The order of the levels of a Jaffe halo

In the continuum in three dimensions, H = −½∇² + V(r) (ħ = 1, unit mass), with V(r) = −0.5 ln(1 + 1/r). A level's label starts with its number of radial nodes plus one. In what order do the lowest levels come, and how short a proof does each step have?

Bounds are rounded outwards (lower ones down, upper ones up), and each staircase's heights away from the curve that it bounds, sometimes with an extra margin. Gaps between levels come from the printed numbers.

At a fixed energy ε, w = √r times the radial function obeys w″ = Qw in the variable ln r, with Q = (ℓ + ½)² + 2r²(V − ε). By Sturm's theorem its zeros count the sector's levels below ε, and raising Q can only remove zeros. So a staircase above Q can prove that one level is below ε, and a staircase below Q that the next is above. The table lists consecutive levels from a validated integration, with the running number of states, not counting spin. It then gives the gap to the next level, between the middles of their intervals and relative to the lower one's binding energy, a separating ε, and the fewest steps found for the two staircases, with at most 60 each and round radii.

level | E between | states | gap | ε | steps
1s | −0.07975 and −0.07974 | 1 | 66% | −0.035 | 4 + 3
1p | −0.02727 and −0.02726 | 4 | 10% | −0.026 | 28 + 43
2s | −0.02455 and −0.02454 | 5 | 47% | −0.015 | 6 + 4
1d | −0.013063 and −0.013062 | 10 | 3.0% | – | none found
2p | −0.012666 and −0.012665 | 13 | 7.0% | – | none found
3s | −0.011779 and −0.011778 | 14 | 36% | −0.0082 | 9 + 5
1f | −0.0075502 and −0.0075501 | 21 | 1.2% | – | none found
2d | −0.0074598 and −0.0074597 | 26 | 2.3% | – | none found
3p | −0.007288 and −0.007287 | 29 | – | – | –

Three of these pairs of staircases are written out below. On a step of height ±k², let a be k times its length in ln r. Then y = w′/w becomes k(y + k tanh a)/(k + y tanh a) for +k², and k(y − k tan a)/(k + y tan a) for −k². A finite first step starts w at y = k, and the last step adds a zero if it's entered with y < −k. A wall is an infinitely high step, which starts w at zero or ends the count. Each row gives the radius where a step ends, its height (proved in interval arithmetic), a, the new y and the zeros so far. The proof itself uses unrounded a and y.

For 1s < −0.035, Q = 0.25 + 0.07r² − r² ln(1/r + 1), and a staircase above Q must give at least one zero:
r | height | a | y | zeros
2.65 | 0.26 | – | 0.5099 | 0
11.5 | −1.5 | 1.798 | −7.237 | 0
19.5 | 7.86 | 1.480 | 3.548 | 1
∞ | wall | – | – | 1

For 1p > −0.035, Q = 2.25 + 0.07r² − r² ln(1/r + 1), and a staircase below Q must give no zeros:
r | height | a | y | zeros
2.8 | 0.404 | – | 0.6356 | 0
15 | −0.864 | 1.560 | −1.329 | 0
∞ | 3.478 | – | k ≈ 1.865 | 0

For 2s < −0.015, Q = 0.25 + 0.03r² − r² ln(1/r + 1), and a staircase above Q must give at least two zeros:
r | height | a | y | zeros
1.5 | 0.26 | – | 0.5099 | 0
2.95 | −0.83 | 0.6162 | −0.09686 | 0
10 | −2.02 | 1.735 | 6.008 | 1
23.5 | −6.19 | 2.126 | −3.462 | 1
38 | 6.07 | 1.184 | 8.639 | 2
∞ | wall | – | – | 2

For 1d > −0.015, Q = 6.25 + 0.03r² − r² ln(1/r + 1), and a staircase below Q must give no zeros:
r | height | a | y | zeros
6.8 | 1.29 | – | 1.136 | 0
10.5 | −0.48 | 0.3010 | 0.6102 | 0
31 | −1.61 | 1.374 | −1.685 | 0
∞ | 4.56 | – | k ≈ 2.135 | 0

For 3s < −0.0082, Q = 0.25 + 0.0164r² − r² ln(1/r + 1), and a staircase above Q must give at least three zeros:
r | height | a | y | zeros
0.98 | 0.3 | – | 0.5477 | 0
2 | −0.4 | 0.4512 | 0.1700 | 0
3.4 | −1.3 | 0.6050 | −0.5607 | 0
10 | −2.5 | 1.706 | 3.069 | 1
15 | −7.6 | 1.118 | −0.7893 | 1
46 | −10.5 | 3.631 | −2.891 | 2
56 | −3.8 | 0.3835 | −9.154 | 2
82 | 29.1 | 2.057 | 6.122 | 3
∞ | wall | – | – | 3

For 1f > −0.0082, Q = 12.25 + 0.0164r² − r² ln(1/r + 1), and a staircase below Q must give no zeros:
r | height | a | y | zeros
14 | 1.94 | – | 1.393 | 0
20 | −0.71 | 0.3005 | 0.7483 | 0
45 | −2.51 | 1.285 | −1.780 | 0
58 | 0.95 | 0.2474 | −2.770 | 0
∞ | 9.91 | – | k ≈ 3.148 | 0